The mixture A₅B₄C₂ in a one-dimensional trap, with contact forces

Five bosons A of mass 6, four bosons B of mass 3 and two bosons C of mass 4 move in ℝ, each with p²/2m + ½mx² (ħ = ω = 1). A pair at distance r has V = −0.5δ(r) for AA, V = −δ(r) for AB, V = 0.5δ(r) for AC, V = 0.25δ(r) for BB, V = −δ(r) for BC and V = 0.25δ(r) for CC. E is the ground-state energy.

Bounds, including those on the pairs' levels, are rounded outwards (lower ones down, upper ones up). The gap and percentages come from the printed numbers.

The total mass is 30 + 12 + 8 = 50. Post's identity makes H − 1/2 a sum of pair terms ½wp² + ½kr² + V, with k = mm′/50 and w = (m + m′)²/(50mm′). For gδ(r) the lowest level is η√(wk), where 2Γ(¾ − η/2)/Γ(¼ − η/2) = −γ and γ = g/(w³k)^¼.
pair | number | k | w | √(wk) | γ | η | level ≥
AA | 10 | 18/25 | 2/25 | 0.2400 | −3.60844 | −6.4914 | −1.5580
AB | 20 | 9/25 | 9/100 | 0.1800 | −7.85674 | −30.8601 | −5.5549
AC | 10 | 12/25 | 1/12 | 0.20000 | 3.873 | 1.24647 | 0.2492
BB | 6 | 9/50 | 2/25 | 0.1200 | 2.552 | 1.1486 | 0.1378
BC | 8 | 6/25 | 49/600 | 0.1400 | −9.352195 | −43.7289 | −6.1221
CC | 1 | 8/25 | 2/25 | 0.1600 | 2.210 | 1.1109 | 0.1777
So E ≥ 0.5 − 10 × 1.5580 − 20 × 5.5549 + 10 × 0.2492 + 6 × 0.1378 − 8 × 6.1221 + 0.1777 = −171.6583.

The internal kinetic energy of A₅, B₄ and C₂ can be reshared, since any normalized mix of pᵢ − P/N, pⱼ − P′/N′ and two species' relative momentum is conjugate to r, with P and P′ their total momenta. A share s from N bosons of total mass M gives like pairs w = 4s/M, and n unlike pairs √w = Σ√(s(N − 1)²/Mn) + √((M + M′)²/50MM′n). A gives 0.448 (was 3/5) to AA, 0.551 (was 6/25) to AB and 0.001 (was 4/25) to AC; B gives 0.762 (was 3/5) to AB, 0.001 (was 6/25) to BB and 0.237 (was 4/25) to BC; C gives 0.003 (was 3/5) to AC, 0.996 (was 6/25) to BC and 0.001 (was 4/25) to CC (0.47 s to optimize).
pair | w, rounded down | √(wk) | γ | η | level ≥
AA | 0.448 × 2/15 ≥ 0.059733 | 0.20738 | −4.492376 | −10.07839 | −2.0901
AB | [√(0.551 × 2/75) + √(0.762 × 3/80) + √(49/10000)]² ≥ 0.12978 | 0.21615 | −5.970608 | −17.81708 | −3.8512
AC | [√(0.001 × 4/75) + √(0.003 × 1/80) + √(361/30000)]² ≥ 0.015159 | 0.08530 | 13.90 | 1.4212 | 0.1212
BB | 0.001 × 1/3 ≥ 0.00033333 | 0.007746 | 155.6 | 1.4928 | 0.0115
BC | [√(0.237 × 3/32) + √(0.996 × 1/64) + √(1/96)]² ≥ 0.14127 | 0.184133 | −6.20025756 | −19.215101 | −3.5382
CC | 0.001 × 1/2 ≥ 0.00050000 | 0.01265 | 99.41 | 1.4887 | 0.0188
Now E ≥ 0.5 − 10 × 2.0901 − 20 × 3.8512 + 10 × 0.1212 + 6 × 0.0115 − 8 × 3.5382 + 0.0188 = −124.4308.

From above take exp(−½Σar²), with a = 17 for AA, 13 for AB, 1.1 for AC, 1.6 for BB, 2.6 for BC and 0.41 for CC. A pair has ⟨r²⟩ = (1/2)R and ⟨δ⟩ = 1/√(πR), where R is its resistance in a network of conductances a. Modes within A have stiffness 5 × 17 + 4 × 13 + 2 × 1.1 = 139.2, within B have stiffness 5 × 13 + 4 × 1.6 + 2 × 2.6 = 76.6 and within C have stiffness 5 × 1.1 + 4 × 2.6 + 2 × 0.41 = 16.72. Energies are rounded up.
pair | R | (1/4)a(1/m + 1/m′) | (1/4)kR | ⟨V⟩ | all such pairs
AA | 2/139.2 ≈ 0.014368 | 1.4167 | 0.0026 | −2.3534 | −9.3410
AB | (4/5)/139.2 + (3/4)/76.6 + 1/267.2 ≈ 0.019281 | 1.6250 | 0.0018 | −4.0631 | −48.7260
AC | (4/5)/139.2 + (1/2)/16.72 + 1/30.26 ≈ 0.06870 | 0.1146 | 0.0083 | 1.0763 | 11.9920
BB | 2/76.6 ≈ 0.02611 | 0.2667 | 0.0012 | 0.8729 | 6.8448
BC | (3/4)/76.6 + (1/2)/16.72 + 1/31.35 ≈ 0.07159 | 0.3792 | 0.0043 | −2.1086 | −13.8008
CC | 2/16.72 ≈ 0.1196 | 0.0513 | 0.0096 | 0.4079 | 0.4688
With the centre of mass, E ≤ −52.0622.

So −124.4308 ≤ E ≤ −52.0622. The gap 72.3686 is 52% of the trial state's Σ|⟨V⟩| = 138, and resharing closed 39% of Post's. Gaussians of the unrounded widths overshoot the reshared levels by totals of 7.7865 for AA, 29.4532 for AB, 10.1856 for AC, 5.1948 for BB, 15.4179 for BC and 0.3997 for CC, leaving 3.9309 for the trial state's extra kinetic energy and rounding. Attraction wins, as E is below the free 5.5. Without the trap this state has internal energy −52.758 or less, so some of the atoms bind by themselves.

Changing only AB gives:
V for AB | A's share to AB | Post | reshared | upper
δ(r) | 0.018 | −55.649 | −19.583 | 5.913
−0.5δ(r) | 0.358 | −88.281 | −59.903 | −19.446
−2δ(r) | 0.726 | −505.003 | −329.878 | −167.273